The best order of 7 unequal line charges on a ring

7 classical particles move on a circle of radius 1: 1 of kind A (charge q = 1), 1 of kind B (charge q = 2), 2 of kind C (charge q = 3), 2 of kind D (charge q = 4) and 1 of kind E (charge q = 9). A pair at chord distance r adds −qq′ ln r. Find the order in the ground state, and enclose its energy E₀.

Bounds, including the cost of other orders, are rounded outwards (lower ones down, upper ones up), and the closest rival's energy down and its slack up. Percentages come from the printed bounds.

Clusters first. Each pair is best off diametrically opposite, which gives AB 1 × (−1.3863), AC 2 × (−2.0794), AD 2 × (−2.7726), AE 1 × (−6.2383), BC 2 × (−4.1589), BD 2 × (−5.5452), BE 1 × (−12.4766), CC 1 × (−6.2383), CD 4 × (−8.3178), CE 2 × (−18.715), DD 1 × (−11.0904), DE 2 × (−24.9533). So E₀ ≥ −187.15. The sum of a triple's three such pair energies has the minimum (certified as below) ABC −6.301 (×2), ABD −8.163 (×2), ABE −17.882 (×1), ACC −8.697 (×1), ACD −11.170 (×4), ACE −24.071 (×2), ADD −14.266 (×1), ADE −30.378 (×2), BCC −11.631 (×1), BCD −14.535 (×4), BCE −30.016 (×2), BDD −17.995 (×1), BDE −36.441 (×2), CCD −18.201 (×2), CCE −36.343 (×1), CDD −22.065 (×2), CDE −42.941 (×4), DDE −49.763 (×1). Each pair lies in 5 triples, and dividing the total by 5 gives E₀ ≥ −156.49. The 35 clusters of 4, divided by 10, give −136.18. The 21 clusters of 5, divided by 10, give −121.40.

In a fixed cyclic order a pair's angle θ stays between 0 and 2π, and with r = 2 sin(θ/2) its energy has a second derivative of at least (1/4)qq′. Under shifts δ with Σqδ = 0, the pairs' Taylor terms ½ × (1/4)qq′(δ − δ′)² add up to (13/4)Σqδ², as Σq = 26. So trial angles with net torques G (per radian) bound their whole order by E ≥ E_trial − Σ (1/13)G²/q. Take ACDDCBE at 0, 32.6, 83.1, 139.3, 189.5, 228.6, 298.4 degrees. For each later particle, a row gives the distance, the pair energy and the torque on that particle, each calculated from the angles.
A₁ | 0.5613, 1.7323207, 5.1296 | 1.3265, −1.1303166, 2.2566 | 1.8752, −2.5148008, 0.7418 | 1.9931, −2.0691203, −0.1246 | 1.8228, −1.2007548, −0.4515 | 1.0241, −0.2142022, −7.5488
C₂ | 0.8531, 1.9060149, 12.7218 | 1.6046, −5.6744472, 4.4641 | 1.9595, −6.0542073, 0.9196 | 1.9805, −4.1002055, −0.4216 | 1.4651, −10.3116728, −12.545
D₃ | 0.942, 0.9555965, 14.9827 | 1.6015, −5.6510091, 4.4886 | 1.91, −5.176993, 1.242 | 1.9059, −23.217466, −5.7272
D₄ | 0.8484, 1.972853, 12.8086 | 1.4055, −2.7234198, 4.0492 | 1.9668, −24.3511794, 3.3199
C₅ | 0.6693, 2.4095077, 8.4483 | 1.6272, −13.1455206, 9.6472
B₆ | 1.1443, −2.4261459, 12.9012
particle | G | slack
A₁ | −0.0031 | 7.39×10⁻⁷
C₂ | −0.0093 | 2.22×10⁻⁶
D₃ | −0.0077 | 1.14×10⁻⁶
D₄ | 0.0109 | 2.28×10⁻⁶
C₅ | −0.0033 | 2.79×10⁻⁷
B₆ | −0.0348 | 4.66×10⁻⁵
E₇ | 0.0473 | 1.91×10⁻⁵
The rows' pair energies sum to −5.396874 − 24.2345179 − 33.0898716 − 25.1017462 − 10.7360129 − 2.4261459. The minimum for ACDDCBE is therefore in [−100.985241, −100.985168].

trial for ACDDCBE | lower | upper | gap/(Σ_pairs qq′)
equal spacing | −105.9 | −98.4 | 2.8%
equilibrium rounded to 5° | −101.046 | −100.955 | 0.034%
equilibrium rounded to 1° | −101.000 | −100.977 | 0.0085%
equilibrium rounded to 0.1° | −100.985241 | −100.985168 | 2.7×10⁻⁵%
Here Σ_pairs qq′ = 270. Measured from the final upper bound, the cluster bounds leave 32%, 21%, 13% and 7.6%.

The closest rival, ACDCDBE, taken at 0, 32.6, 82.9, 132.9, 183.1, 228.1, 298.4, has the torques 0.0013, −0.0323, −0.0036, 0.0113, −0.0348, 0.0132, 0.0449, so it can't go below its energy less its slack, −100.98403 − 0.00008 = −100.98411. Certifying all 90 orders (up to rotation and reflection) at their equilibria, in interval arithmetic, took 0.1 s. The table has the lowest 14 and the highest two.
rank | order | spacings, each to the nearest degree | E, at least
1 | ACDDCBE | 33, 51, 56, 50, 39, 70, 62 | −100.985197
2 | ACDCDBE | 33, 50, 50, 50, 45, 70, 62 | −100.98406
3 | ACCDDBE | 32, 44, 50, 56, 45, 70, 61 | −100.9744
4 | ADCDCBE | 38, 50, 50, 50, 39, 70, 62 | −100.9711
5 | ADCCDBE | 38, 50, 44, 50, 45, 70, 62 | −100.9569
6 | ADDCCBE | 39, 57, 50, 44, 39, 70, 62 | −100.9537
7 | ABDDCCE | 26, 44, 56, 50, 45, 78, 61 | −100.9333
8 | ACDDBCE | 33, 50, 56, 43, 39, 77, 62 | −100.9306
9 | ABDCDCE | 26, 44, 50, 50, 51, 78, 61 | −100.9285
10 | ACDBDCE | 33, 50, 43, 43, 51, 78, 62 | −100.9268
11 | ADBDCCE | 38, 44, 43, 50, 45, 78, 62 | −100.9186
12 | ADCDBCE | 38, 50, 50, 43, 39, 77, 62 | −100.9149
13 | ADBECCD | 36, 45, 70, 78, 45, 50, 36 | −100.9136
14 | ADCBECD | 36, 50, 39, 70, 78, 51, 36 | −100.9106
89 | ABDEDCC | 24, 43, 84, 85, 51, 43, 29 | −100.601
90 | ABCDEDC | 24, 37, 50, 85, 85, 50, 29 | −100.574
The first equilibrium's energy is at most −100.985196. So −100.985197 ≤ E₀ ≤ −100.985196, and the ground state is ACDDCBE. Any inequivalent order costs at least 0.0011 more, about 0.00041% of Σ_pairs qq′.